Error bounds on the dipole moment μ_z of 1,3,4-oxadiazole

1,3,4-Oxadiazole, C₂H₂N₂O, is the planar ring O–CH–N–N–CH, numbered 1 to 5 in that order. The ring atoms lie on a circle in the yz plane, with z pointing from its centre to O1 and numbers increasing from +z towards +y, and outside bonds are radial. Its bonds, and their symmetric copies, are O1–C2 = 1.34, C2–N3 = 1.30, N3–N4 = 1.38 and C–H = 1.09 Å. Ĥ is the Coulomb Hamiltonian of 6 π electrons (30 more are frozen) in 5 orbitals: π₁² π₂² π₃² of Hartree–Fock (RHF) in cc-pVDZ, and the 2 virtual π combinations closest to the STO-3G space. Its rounded integrals define a finite-basis problem, not the continuum one. Energies are in mEh, with totals counted from E(RHF) = −260.625 Eh. The Fock levels are π₁ −695 (54% on O1), π₂ −484 (33% each on N3 and N4), π₃ −391 (31% each on C2 and C5), π₄ 220 (33% each on C2 and C5) and π₅ 281 (31% each on N3 and N4). Percentages are uncertified weights of orbitals on atoms and, below, of vectors in excitations i → a of the RHF determinant (only the largest are listed).

ψ is the lowest of 28 ¹A₁ states (in C₂v), and A is the dipole moment μ_z, Σqz over all charges q, about the centre of nuclear charge (in D). Operators are projected on these states. Atomic orbitals are the valence STO-3G functions, projected on the active orbitals and Löwdin-orthogonalized. Enclose ⟨A⟩ in ψ from the means E, a and standard deviations σ, Δ of Ĥ, A in trial states φ: the normalized Møller–Plesset wavefunctions through a given order. A sharp floor under the second level may be used. Bounds are rounded outwards. Widths are taken from the printed bounds; other table entries, intermediate steps and diagnostics use unrounded values.

As an exception, ratios quoted in the text come from the printed numbers. Bounds on sin θ and the margin after ± are rounded up, and the worst-case cos θ down.

The one-electron matrix of A has the rounded eigenvalues −5.13, −1.37, −1.33, 4.48, 4.51, and the frozen electrons add 4.17. Filling the unrounded ones from either end with 3 pairs gives A₋ = −11.6 ≤ A ≤ A₊ = 19.5. Shell by shell, RHF gives 4.167 (frozen electrons) − 2×2.635 (π₁) + 2×1.344 (π₂) + 2×0.906 (π₃) ≈ 3.40. The determinant's Δ² = 2×2.84² (π₃ → π₅) + 2×2.72² (π₂ → π₄) ≈ 5.56², and its σ² = 224² is 24% π₂ π₃ → π₄ π₅, 17% π₃² → π₅² and 13% π₁ π₃ → π₄ π₅. The second ¹A₁ level (34% π₂ → π₄), rounded down, is β = 286. A verified Cholesky factorization of Ĥ − β plus a rank-one term proves that only ψ lies below it (this step needs the whole matrix, and is not timed below).

Write ψ = φ cos θ + χ sin θ, with χ ⊥ φ. Any admixture of levels above β adds to the spread of φ's energy, so (Temple, Eckart) tan θ ≤ σ/(β − E), which for order 1 is 92.56/(286 + 46.9): at worst, sin θ = 0.2679 and cos θ = 0.9634. If B ⪰ 0 has mean b in φ, Cauchy–Schwarz gives ⟨B⟩ ≥ ⟨ψ|B|φ⟩²/b ≥ (b cos θ − Δ sin θ)²/b for a positive bracket (Weinhold). Here a = 3.38 and Δ = 4.863. For B = A + 11.6 the bracket is 14.98×0.9634 − 4.863×0.2679 = 13.13, so ⟨A⟩ ≥ −11.6 + 13.13²/14.98 ≈ −0.1. For B = 19.5 − A the bracket is 16.12×0.9634 − 4.863×0.2679 = 14.23, so ⟨A⟩ ≤ 19.5 − 14.23²/16.12 ≈ 7.0. Without Δ, the bound a ± (A₊ − A₋) sin θ = 3.38 ± 8.34 is 2.3 times as wide.

The same steps for each trial state, with the milliseconds taken to find it, give:
φ | dimension | ms | E | σ | a | Δ | sin θ ≤ | lower | upper
RHF | 1 | <0.1 | 0.0 | 224 | 3.40 | 5.56 | 0.616 | −7.0 | 14.2
order 1 | 16 | 0.2 | −46.9 | 92.6 | 3.38 | 4.86 | 0.268 | −0.1 | 7.0
order 2 | 28 | 0.2 | −55.2 | 43.2 | 3.31 | 4.66 | 0.126 | 1.9 | 4.8
order 3 | 28 | 0.3 | −57.0 | 21.1 | 3.25 | 4.59 | 0.0613 | 2.6 | 3.9
order 4 | 28 | 0.4 | −57.3 | 10.4 | 3.21 | 4.56 | 0.0304 | 2.92 | 3.51
order 6 | 28 | 0.5 | −57.5 | 2.49 | 3.18 | 4.54 | 0.00726 | 3.10 | 3.25
order 8 | 28 | 0.6 | −57.5 | 0.529 | 3.164 | 4.54 | 0.00155 | 3.149 | 3.178

The RHF value, 3.3953, is first excluded by order 6, and order 8 proves that correlation in this space lowers ⟨A⟩ by 0.217 to 0.247 D. ⟨A⟩ is positive, as order 2 is the first to prove. The width at order 8 is 12% of 0.234, the distance from RHF's 3.395 to the uncertified true 3.161.

Diagonalization (uncertified) gives E₀ = −57.47 and ⟨A⟩ = 3.1609, and locates the slack. For some of the trial states, the table compares the bound on sin θ that an exact E₀ would allow with the true value, and then shows what the error χ is made of and how much it changes ⟨A⟩:
φ | E − E₀ | Eckart's √((E − E₀)/(β − E₀)) | true sin θ | χ | unsigned cosine of χ and (A − a)φ | linear term, sin 2θ ⟨χ, Aφ⟩ | ⟨A⟩ − a
order 1 | 11 | 0.18 | 0.12 | 85% doubles | 0.17 | −0.19 | −0.22
order 2 | 2.3 | 0.082 | 0.055 | 73% doubles | 0.28 | −0.14 | −0.15
order 3 | 0.51 | 0.039 | 0.026 | 63% doubles | 0.38 | −0.091 | −0.092
order 4 | 0.12 | 0.019 | 0.013 | 54% doubles | 0.46 | −0.054 | −0.054
order 6 | 0.0062 | 0.0043 | 0.0028 | 42% doubles | 0.57 | −0.015 | −0.015

At order 2, the bound on sin θ is 2.3 times the truth: it allows for an error only 343 above E₀, while the root-mean-square excitation is 780. For order 2, (A − a)φ is 93% singles and χ mainly doubles, and taking the two as parallel overstates the linear term 3.6-fold.

With order 8's sin θ ≤ 0.00155, other observables are bounded too:
observable | range | RHF | a | Δ | lower | upper
π population of C5, the number of electrons in its atomic orbital, averaged over its C₂v images | [0, 2] | 0.9774 | 0.9968 | 0.409 | 0.9954 | 0.9981
electric field gradient at N3, Σq(3x² − r²)/r⁵ over all other charges q, about that nucleus, averaged over its C₂v images (in a.u.) | [−2.48, 2.72] | 0.5299 | 0.5252 | 0.948 | 0.5222 | 0.5282